The saturation field of a Heisenberg magnet on an infinite decorated chain of four sites per cell

Site i has spin sᵢ and spin vector Sᵢ (ħ = 1). H is the sum of h over all shifts of the site numbers by multiples of 4. When −BΣᵢ Sᵢᶻ is added, the fully polarized state is a ground state exactly when B ≥ B*. Enclose B* for
  (a) h = S₁·S₂ + S₁·S₃ + S₂·S₄ + S₂·S₅ + S₂·S₇ + S₃·S₈ + S₄·S₅ + S₄·S₇, with all spins 3/2
  (b) h = S₁·S₂ + S₁·S₃ + S₂·S₄ + S₂·S₅ + S₂·S₇ + S₃·S₈ + S₄·S₅ + S₄·S₇, with all spins 1
  (c) h = S₁·S₂ + S₁·S₃ + S₂·S₄ + S₂·S₅ + S₂·S₇ + 2S₃·S₈ + S₄·S₅ + S₄·S₇, with all spins 1/2
  (d) h = S₁·S₂ + S₁·S₃ + S₂·S₄ + S₂·S₅ + S₂·S₇ + S₃·S₈ + S₄·S₅ + S₄·S₇, with spin 1 on sites 1, 2 and 3; 2 on site 4

(a) Put nᵢ = sᵢ − Sᵢᶻ ≥ 0 and let J be the couplings. Counted from the polarized state, the energy is Σ Jnᵢnⱼ + Σ (B − Σⱼ Jsⱼ)nᵢ plus the transverse exchange. With |A|² = A†A, that exchange is the cross part of W/2, where
  W = |S₁⁺ + S₂⁺|² + |S₃⁺ + S₈⁺|² + |S₂⁺ + S₄⁺ + S₅⁺ + S₇⁺|² + translates.
The rest of W is Σ κᵢSᵢ⁻Sᵢ⁺, and Sᵢ⁻Sᵢ⁺ = nᵢ(2sᵢ + 1 − nᵢ) ≤ 2sᵢnᵢ. Both W and Σ Jnᵢnⱼ are nonnegative and can be dropped. So no number of flips lowers the energy once B ≥ Σⱼ Jsⱼ + κᵢsᵢ at every site:
site | Σⱼ Jsⱼ | κᵢ | field
1 | 6 | 1 + 1 = 2 | 9
2 | 6 | 1 + 1 = 2 | 9
3 | 6 | 1 + 1 = 2 | 9
4 | 6 | 1 + 1 = 2 | 9
So B* ≤ 9.

One magnon, made by Σ uᵢSᵢ⁻, lowers the energy if B < Σ Jsᵢsⱼ(uᵢ − uⱼ)²/Σ sᵢuᵢ². With u = (0, 0, 1, −1) in every cell,
  B* ≥ [9·1² + (9/2)·2²]/[3·1²] = 9. The bounds meet, so B* = 9.

(b) Now
  W = |S₁⁺ + S₂⁺|² + |S₃⁺ + S₈⁺|² + |S₂⁺ + S₄⁺ + S₅⁺ + S₇⁺|² + translates.
It is enough that B reach these fields:
site | Σⱼ Jsⱼ | κᵢ | field
1 | 4 | 1 + 1 = 2 | 6
2 | 4 | 1 + 1 = 2 | 6
3 | 4 | 1 + 1 = 2 | 6
4 | 4 | 1 + 1 = 2 | 6
So B* ≤ 6.

With u = (1, −1, 0, 0) in every cell,
  B* ≥ [2·2² + 4·1²]/[2·1²] = 6. The bounds meet, so B* = 6.

(c) Now
  W = |S₁⁺ + S₂⁺|² + 2|S₃⁺ + S₈⁺|² + |S₂⁺ + S₄⁺ + S₅⁺ + S₇⁺|² + translates.
It is enough that B reach these fields:
site | Σⱼ Jsⱼ | κᵢ | field
1 | 2 | 1 + 1 = 2 | 3
2 | 2 | 1 + 1 = 2 | 3
3 | 5/2 | 2 + 1 = 3 | 4
4 | 5/2 | 2 + 1 = 3 | 4
So B* ≤ 4.

With u = (0, 0, 1, −1) in every cell,
  B* ≥ [1² + (3/4)·2²]/[1²] = 4. The bounds meet, so B* = 4.

(d) Now
  W = |S₁⁺ + S₂⁺|² + |S₃⁺ + S₈⁺|² + |S₂⁺ + S₄⁺ + S₅⁺ + S₇⁺|² + translates.
It is enough that B reach these fields:
site | Σⱼ Jsⱼ | κᵢ | field
1 | 5 | 1 + 1 = 2 | 7
2 | 5 | 1 + 1 = 2 | 7
3 | 6 | 1 + 1 = 2 | 8
4 | 4 | 1 + 1 = 2 | 8
So B* ≤ 8.

With u = (0, 0, 2, −1) in every cell,
  B* ≥ [2·2² + 4·1² + 4·3²]/[2² + 2·1²] = 8. The bounds meet, so B* = 8.